Relaxation rate of a birth–death process with mate-limited reproduction

A count n = 0, 1, 2, … rises by one at rate b(n) = 4(n + 1) + 0.25n²/(n + 3) (stimulated and spontaneous emission + mate-limited reproduction) and falls by one at rate d(n) = 0.02n(n − 1)(n − 2) + 16 min(n, 5) (three-body loss + service). Bound the generator's gap Δ, with no cut-off on n.

Bounds are rounded outwards (lower ones down, upper ones up), and the constant B in Hardy's inequality is rounded up. Percentages come from the printed bounds.

For any observable f, the differences f(n+1) − f(n) decay under a tridiagonal matrix whose row n is −d(n), a(n) = b(n) + d(n+1), −b(n+1). Constants drop out, so its lowest level is Δ. A positive trial vector with successive ratios v(n) gives Chen's Barta-type bound Δ ≥ inf κ(n), κ = a(n) − d(n)/v(n−1) − b(n+1)v(n).
With v = 1, κ = (6n⁴ + 36n³ − 395n² − 3047n − 4875)/[100(n + 3)(n + 4)] for n ≥ 5, and runs 191/16, 949/80, 11.945, 12.2, 12.5, −3.02, −2.425, −1.71, …. Its least value is at n = 5, and gives no bound.
With v = 3/2, κ = (4n⁵ + 52n⁴ − 1087n³ + 2367n² + 62089n + 133725)/[600(n + 3)(n + 4)] for n ≥ 5, and runs 253/32, 11.096, 14.424, 17.918, 21.613, 9.5479, 8.4292, 7.6298, 7.1900, 7.1496, 7.5487, 8.4274, …. Its least value is at n = 9, so Δ ≥ 7.14.

From π(n+1)/π(n) = b(n)/d(n+1), the equilibrium π runs 0.749, 0.187, 0.047, 0.012, 0.0030, …, with median 0. Hardy's inequality gives Δ ≥ 1/(4B), where B is the largest product of a tail's probability and the resistance Σ1/(πb) between it and the median. From the unrounded π, the largest is 0.2507 × 0.3336 for n ≥ 1. So Δ ≥ 1/(4 × 0.0837) ≥ 2.98.

To force κ ≥ x, take p(n) = b(n+1)v(n) from the pivots p(n) = a(n) − x − b(n)d(n)/p(n−1). Long values of b, d and a are shown to five digits, but used unrounded:
n | b | d | a | p at x = 11.5, rounded down | at 11.6, up
0 | 4 | 0 | 20 | 8.5 | 8.4
1 | 8.0625 | 16 | 40.0625 | 13.38 | 13.11
2 | 12.2 | 32 | 60.32 | 19.64 | 18.95
3 | 16.375 | 48.12 | 80.855 | 29.23 | 27.68
4 | 144/7 | 64.48 | 3562/35 | 44.89 | 42.26
5 | 24.78125 | 81.2 | 107.18 | 50.85 | 47.97
6 | 29 | 82.4 | 113.2 | 54.7 | 51.79
7 | 33.225 | 84.2 | 119.945 | 57.3 | 54.33
8 | 412/11 | 86.72 | 127.53 | 59.34 | 56.16
9 | 41.6875 | 90.08 | 136.0875 | 61.3 | 57.63
10 | 597/13 | 94.4 | 9472/65 | 63.5 | 58.9
11 | 2809/56 | 99.8 | 156.56 | 66.22 | 59.97
12 | 54.4 | 106.4 | 168.72 | 69.81 | 60.61
13 | 58.641 | 114.32 | 182.32 | 74.79 | 60.12
14 | 1069/17 | 123.68 | 16786/85 | 81.99 | 56.52
15 | 67.125 | 134.6 | 214.325 | – | 42.87
16 | 1356/19 | 147.2 | 22132/95 | – | −23.68
As p(14) ≥ (6/5)b(15), continue with v = 6/5. Then κ(15 + j) − 11.5 ≥ (j⁵ + 97j⁴ + 3416j³ + 53628j² + 347803j + 514665)/[300(j + 18)(j + 19)] ≥ 0, so Δ ≥ 11.5. The pivot −23.68 shows that a finite block has a level at or below 11.6, so Δ ≤ 11.6.

The same two tests, with x optimized:
pivots kept | tail v | Δ ≥ | Δ ≤ | width over the best upper bound | seconds
3 | 13/9 | 7.28 | 13.1 | 50% | 0.1
7 | 13/9 | 7.28 | 11.90 | 40% | 0.1
10 | 11/8 | 8.09 | 11.77 | 32% | 0.1
14 | 10/9 | 11.550 | 11.657 | 0.92% | 0.1
17 | 1 | 11.5702 | 11.595 | 0.21% | 0.1
21 | 1 | 11.5713 | 11.5725 | 0.010% | 0.1
24 | 1 | 11.5714 | 11.5715 | <0.001% | 0.1

So 11.5714 ≤ Δ ≤ 11.5715, a width of under 0.001% of the upper bound. Hardy reaches 26% of that bound, and v = 3/2 reaches 62%. The test function n has ⟨b⟩/Var n ≈ 5.37/0.455, about 1.02 times that bound (uncertified).